Building Bazley's bound for ¹Σg⁺, ³Σu⁺ and ¹Σu⁺ in Li₂⁴⁺ beside two charges −1 (line, R = 0.8 bohr)

Two electrons move in the continuum around fixed point charges: X(1), Li(1), Li(2) and X(2) lie on a line in that order, with spacing R, where R = 0.8. In atomic units Ĥ = h₁ + h₂ + 1/r₁₂, with h = −∇²/2 + 1/r_X(1) − 3/r_Li(1) − 3/r_Li(2) + 1/r_X(2). Energies omit the Coulomb energy among the centres, −2·3/0.8 + 9/0.8 − 2·3/1.6 + 1/2.4 ≈ 0.417. The point group is D∞h, of whose rotations about the z axis only multiples of 45° are used to sort the states. In each of the sectors ¹Σg⁺ (totally symmetric), ³Σu⁺ (transforming like z) and ¹Σu⁺, the levels are E₀ ≤ E₁ ≤ …, with each multiplet counted once. Which configurations carry the lower bound on E₀?

Bounds are rounded outwards (lower ones down, upper ones up). Gaps and percentages come from the printed numbers.

The states of h below −0.43 are counted by the eigenvalues above 1 of its Birman–Schwinger kernel. Expanding that in 2024 Sturmians, with a bound on the rest, shows that eigenvalue number 31 is at most 0.956, so there are only 30: 6×σg + 4×σu + 4×πu + 2×δg + 2×πg + φu + δu. Gaussian orbitals |i⟩ approximate those, and 2×πu + 3×σg + δg + πg + 2×σu more, marked °, allow for correlation. Bounds on their residuals prove h ≥ Σ eᵢ|i⟩⟨i| − 0.43(1 − P), where P projects on all 43. These are the main ones used below, with their radius about the centre of |charge|, their mean inverse distance from each kind of centre (which shows where they sit) and their e:

orbital | √⟨r²⟩ | ⟨1/r_X(1)⟩ | ⟨1/r_Li(1)⟩ | e
1σg | 0.565 | 0.87 | 2.31 | −7.366
1σu | 0.739 | 0.96 | 2.21 | −4.247
2σg | 1.78 | 0.57 | 0.76 | −1.833
2σu | 2.6 | 0.50 | 0.54 | −1.133
4σg | 3.5 | 0.40 | 0.39 | −0.803
3σu | 5.1 | 0.27 | 0.29 | −0.597
6σg | 6.5 | 0.22 | 0.23 | −0.465
7σg° | 2.5 | 0.67 | 0.93 | 0.031
5σu° | 1.4 | 0.81 | 2.56 | 0.451
8σg° | 1.7 | 0.86 | 1.68 | 0.582
9σg° | 0.68 | 0.88 | 3.54 | 5.720

Without repulsion a configuration has its bare energy, the sum of its e. A state with an electron outside P is only known to lie above −7.366 − 0.43 = −7.796, a ceiling on every bound from these orbitals. Bazley's projection restores part of the repulsion: by Cauchy–Schwarz, 1/r₁₂ is at least the operator that is (Q r₁₂ Q)⁻¹ on a set Q of configurations and 0 elsewhere, so that replacement lowers every level. A bound is set either by an eigenvalue of the matrix inside Q or by something left outside. Q starts from the lowest configuration. Each later step adds the lowest one outside if that holds the bound down, and otherwise the one that gains most at that step. The first few give a certificate: with their bare energies D on a diagonal and a rounded matrix M ≥ Q r₁₂ Q, completing squares in D + M⁻¹ − x leaves as many negative ones as there are eigenvalues below x. That is done with the exact M⁻¹ and shown rounded, without terms under 0.0005, and rounding M and x can leave it a little below the table's row for the same configurations. The conclusions use each table's last row, and not these short certificates.

¹Σg⁺ has 9·10/2 (σg⊗σg) + 6·7/2 (σu⊗σu) + 6·7/2 (πu⊗πu) + 3·4/2 (δg⊗δg) + 3·4/2 (πg⊗πg) + 1·2/2 (φu⊗φu) + 1·2/2 (δu⊗δu) = 101 configurations. From above, 256 correlated Gaussians give −13.0265, which leaves 1.7055 to recover from bare (1σg)².

added to Q | its bare energy | bound set by | E₀ ≥ | recovered
(1σg)² | −7.366 − 7.366 = −14.732 | Q's matrix | −13.358 | 80.6%
(1σu)² | −4.247 − 4.247 = −8.494 | Q's matrix | −13.305 | 83.7%
1σg 8σg° | −7.366 + 0.582 = −6.784 | Q's matrix | −13.280 | 85.1%
1σg 2σg | −7.366 − 1.833 = −9.199 | Q's matrix | −13.246 | 87.1%
1σg 4σg | −7.366 − 0.803 = −8.169 | Q's matrix | −13.237 | 87.7%
1σg 6σg | −7.366 − 0.465 = −7.831 | Q's matrix | −13.223 | 88.5%
1σu 5σu° | −4.247 + 0.451 = −3.796 | Q's matrix | −13.212 | 89.1%
all 101 |  | Q's matrix | −13.110 | 95.1%

For the first three, with x = −13.281:

rows of M | rows of M⁻¹, to four decimals | diagonal of D + M⁻¹ − x
0.728  −0.175  −0.152 | 1.4654  0.2509  0.1508 | 0.0144
−0.175  0.936  0.143 | 0.2509  1.1305  −0.0997 | 5.9175
−0.152  0.143  1.239 | 0.1508  −0.0997  0.8371 | 7.3341

The quadratic form is about 7.334(v₃ + 0.021v₁ − 0.014v₂)² + 5.916(v₂ + 0.043v₁)² + 0.0005v₁². Outside Q nothing is below 1σg 2σg at −9.199, so E₀ ≥ −13.281, against the table's −13.280.

³Σu⁺ has 9·6 (σg⊗σu) + 6·3 (πu⊗πg) + 3·1 (δg⊗δu) = 75 configurations. From above, 256 correlated Gaussians give −10.5092, which leaves 1.1038 to recover from bare 1σg 1σu.

added to Q | its bare energy | bound set by | E₀ ≥ | recovered
1σg 1σu | −7.366 − 4.247 = −11.613 | Q's matrix | −10.632 | 88.9%
1σu 8σg° | −4.247 + 0.582 = −3.665 | Q's matrix | −10.610 | 90.9%
1σu 2σg | −4.247 − 1.833 = −6.080 | Q's matrix | −10.599 | 91.9%
1σg 5σu° | −7.366 + 0.451 = −6.915 | Q's matrix | −10.590 | 92.7%
1σg 2σu | −7.366 − 1.133 = −8.499 | Q's matrix | −10.582 | 93.4%
1σu 9σg° | −4.247 + 5.720 = 1.473 | Q's matrix | −10.576 | 93.9%
1σg 3σu | −7.366 − 0.597 = −7.963 | Q's matrix | −10.570 | 94.5%
all 75 |  | Q's matrix | −10.530 | 98.1%

For the first three, with x = −10.6:

rows of M | rows of M⁻¹, to four decimals | diagonal of D + M⁻¹ − x
1.020  −0.186  −0.131 | 1.0179  0.1442  0.0875 | 0.0049
−0.186  1.419  −0.175 | 0.1442  0.7336  0.0812 | 7.6686
−0.131  −0.175  1.813 | 0.0875  0.0812  0.5657 | 5.0857

The quadratic form is about 7.669(v₂ + 0.019v₁ + 0.011v₃)² + 5.085(v₃ + 0.017v₁)² + 0.0008v₁². Outside Q nothing is below 1σg 2σu at −8.499, so E₀ ≥ −10.6, against the table's −10.599.

¹Σu⁺ has 9·6 (σg⊗σu) + 6·3 (πu⊗πg) + 3·1 (δg⊗δu) = 75 configurations. From above, 256 correlated Gaussians give −9.7202, which leaves 1.8928 to recover from bare 1σg 1σu.

added to Q | its bare energy | bound set by | E₀ ≥ | recovered
1σg 1σu | −7.366 − 4.247 = −11.613 | Q's matrix | −10.119 | 78.9%
1σg 5σu° | −7.366 + 0.451 = −6.915 | Q's matrix | −10.076 | 81.2%
1σg 2σu | −7.366 − 1.133 = −8.499 | Q's matrix | −10.048 | 82.7%
1σu 9σg° | −4.247 + 5.720 = 1.473 | Q's matrix | −10.018 | 84.3%
1σg 3σu | −7.366 − 0.597 = −7.963 | Q's matrix | −9.994 | 85.5%
1σu 7σg° | −4.247 + 0.031 = −4.216 | Q's matrix | −9.981 | 86.2%
1σu 2σg | −4.247 − 1.833 = −6.080 | Q's matrix | −9.966 | 87.0%
all 75 |  | Q's matrix | −9.853 | 93.0%

For the first three, with x = −10.05:

rows of M | rows of M⁻¹, to four decimals | diagonal of D + M⁻¹ − x
0.670  −0.165  −0.157 | 1.5882  0.2631  0.1319 | 0.0252
−0.165  1.143  −0.293 | 0.2631  0.9459  0.1287 | 4.0809
−0.157  −0.293  2.474 | 0.1319  0.1287  0.4278 | 1.9788

The quadratic form is about 4.081(v₂ + 0.064v₁ + 0.032v₃)² + 1.975(v₃ + 0.063v₁)² + 0.0005v₁². Outside Q nothing is below 1σg 3σu at −7.963, so E₀ ≥ −10.05, against the table's −10.048.

Taking out of the full Q every configuration with an orbital of one symmetry lowers the bounds by:

orbitals | ¹Σg⁺ | ³Σu⁺ | ¹Σu⁺
σg | 1.622 (to bare (1σg)²) | 1.083 (to bare 1σg 1σu) | 1.760 (to bare 1σg 1σu)
σu | 0.089 | 1.083 (to bare 1σg 1σu) | 1.760 (to bare 1σg 1σu)
πu | 0.049 | 0.010 | 0.046
πg | 0.005 | 0.010 | 0.046
δg | 0.001 | under 0.001 | under 0.001
φu | under 0.001 | unused | unused
δu | under 0.001 | under 0.001 | under 0.001

The full bounds took 39 s. In the vector that attains each (uncertified), the slack comes from the projected repulsion and from replacing h by e. Those two parts reach from the unrounded bound up to that vector's own true energy, and so need not add up to the gap to the Gaussians' upper bound. That gap is also given relative to the ionization energy (the ion's ground energy, from a separate trial function, less this level's upper bound: −7.364 + 13.026 = 5.662 for ¹Σg⁺, −7.364 + 10.509 = 3.145 for ³Σu⁺, −7.364 + 9.720 = 2.356 for ¹Σu⁺).

sector | leading weights | true − projected repulsion | ⟨h₁ + h₂⟩ − bare | gap
¹Σg⁺ | (1σg)² 0.990, (1σu)² 0.0037, 1σg 2σg 0.0025 | 1.6332 − 1.5541 = 0.0791 | 0.0121 | 0.0835 (1.5%)
³Σu⁺ | 1σg 1σu 0.996, 1σg 2σu 0.0010, 1σg 5σu° 0.0010 | 1.0751 − 1.0623 = 0.0128 | 0.0137 | 0.0208 (0.66%)
¹Σu⁺ | 1σg 1σu 0.974, 1σg 2σu 0.010, 1σg 5σu° 0.0096 | 1.7637 − 1.6445 = 0.1192 | 0.0662 | 0.1328 (5.6%)